Six quantum particles joined as a tree with four leaves: bounds from springs

Six distinguishable particles of mass 1 move in the three-dimensional continuum at zero total momentum. They are bonded along 12, 23, 25, 26, 34, and H = Σpᵢ²/2mᵢ + Σ_bonds v(r), with ħ = 1. Bound the ground-state energy E for v = ln r and v = r⁶.

Bounds are rounded outwards (lower ones down, upper ones up), and the constants in their formulas in the safe direction. Percentages come from the printed numbers.

If the kinetic energy is at least Σap², with each p conjugate to its bond, then E is at least the sum of the lowest levels e(a) of ap² + v. The naive split divides each particle's 1/2m equally among its bonds. Any springs kr²/2 on the bonds give a split that wastes nothing: if their ground state has ⟨r²⟩ = (3/2)D on a bond, then a = kD²/2 and p = Σₗ⟨rₗ·r⟩pₗ/⟨r²⟩ (optimized Hall–Post). In the tables D, a and e are rounded down in turn, and sums count each bond of a row. For k = 1 the normal modes' z = ω² solve (z − 1)²(z³ − 8z² + 16z − 6) = 0, and are 0.486, 1, 1, 2.43, 5.09, so Σω = ΣD ≈ 6.51.
bonds | naive a | D | a
12, 25, 26 | 1/2 + 1/8 = 5/8 | 1.306506 | 0.853478
23 | 1/8 + 1/4 = 3/8 | 1.236407 | 0.764351
34 | 1/4 + 1/2 = 3/4 | 1.354562 | 0.917419

For v = ln r, scaling gives e(a) ≥ 1.04433 + (ln a)/2. The best springs obey k ∝ 1/D, solved by iteration (0.06 s) and rounded.
bond | naive e | e at k = 1 | tuned k | D | a | e
12 (×3) | 0.8093 | 0.96511 | 0.91 | 1.36798 | 0.85147 | 0.96393
23 | 0.5539 | 0.90996 | 1 | 1.24624 | 0.77655 | 0.91788
34 | 0.9004 | 1.00123 | 0.85 | 1.46319 | 0.90989 | 0.99711
Summing over bonds gives E ≥ 3.8822 (naive), 4.80652 (k = 1) and 4.80678 (tuned k). Parabolas α + 0.287 kr²/2 that touch v lie above it, so envelope theory gives Σα + (3/2)Σω ≤ 0.8435 + 9.3369 × √0.287, and E ≤ 5.8455. A Gaussian with variances sD has ⟨H⟩ ≤ 2.3343/s + 2.5 ln s + 2.5945, so E ≤ 4.9231 at s = 0.934. Write it as exp(−ρ²/4s). Any function of this hyperradius ρ sees at most −0.62248∇² + 5 ln ρ − 4.0052 in 15 dimensions, the operator that reproduces those terms, so E ≤ 4.8957. On a tree, a product of two-body ground states has no cross terms, so E ≤ 5 e(1) ≤ 5.2217, as e(1) ≤ 1.04434. A sum of 50 Gaussians reaches 4.8234 (12 s).
Thus 4.80678 ≤ E ≤ 4.8234. Relative to ⟨T⟩ = 2.5, the three splits fall short by 38%, 0.68% and 0.66%, and the envelope misses by 41%. Tuning the springs closes 2% of the gap left at k = 1.

For v = r⁶, scaling gives e(a) ≥ 4.33859 a^(3/4). The best springs obey k ∝ D², solved by iteration (0.04 s) and rounded.
bond | naive e | e at k = 1 | tuned k | D | a | e
12 (×3) | 3.049 | 3.85250 | 0.96 | 1.334313 | 0.854587 | 3.85625
23 | 2.079 | 3.54664 | 0.91 | 1.290077 | 0.757255 | 3.52192
34 | 3.496 | 4.06700 | 1 | 1.357662 | 0.921623 | 4.08097
Summing over bonds gives E ≥ 14.722 (naive), 19.17114 (k = 1) and 19.17164 (tuned k). Parabolas α + 4.99 kr²/2 that touch v lie below it, so envelope theory gives Σα + (3/2)Σω ≥ −7.115 + 9.561 × √4.99, and E ≥ 14.242. A Gaussian with variances sD has ⟨H⟩ ≤ 2.3905/s + 1236.6 s³, so E ≤ 20.006 at s = 0.159. Functions of its hyperradius see at most −0.63747∇² + 0.25524 ρ⁶ in 15 dimensions, so E ≤ 19.724. On a tree, a product of two-body ground states has no cross terms, so E ≤ 5 e(1) ≤ 21.693, as e(1) ≤ 4.3386. A sum of 50 Gaussians reaches 19.263 (3.2 s).
Thus 19.17164 ≤ E ≤ 19.263. Relative to the best upper bound, the three splits fall short by 24%, 0.48% and 0.47%, and the envelope misses by 26%. Tuning the springs closes under 1% of the gap left at k = 1.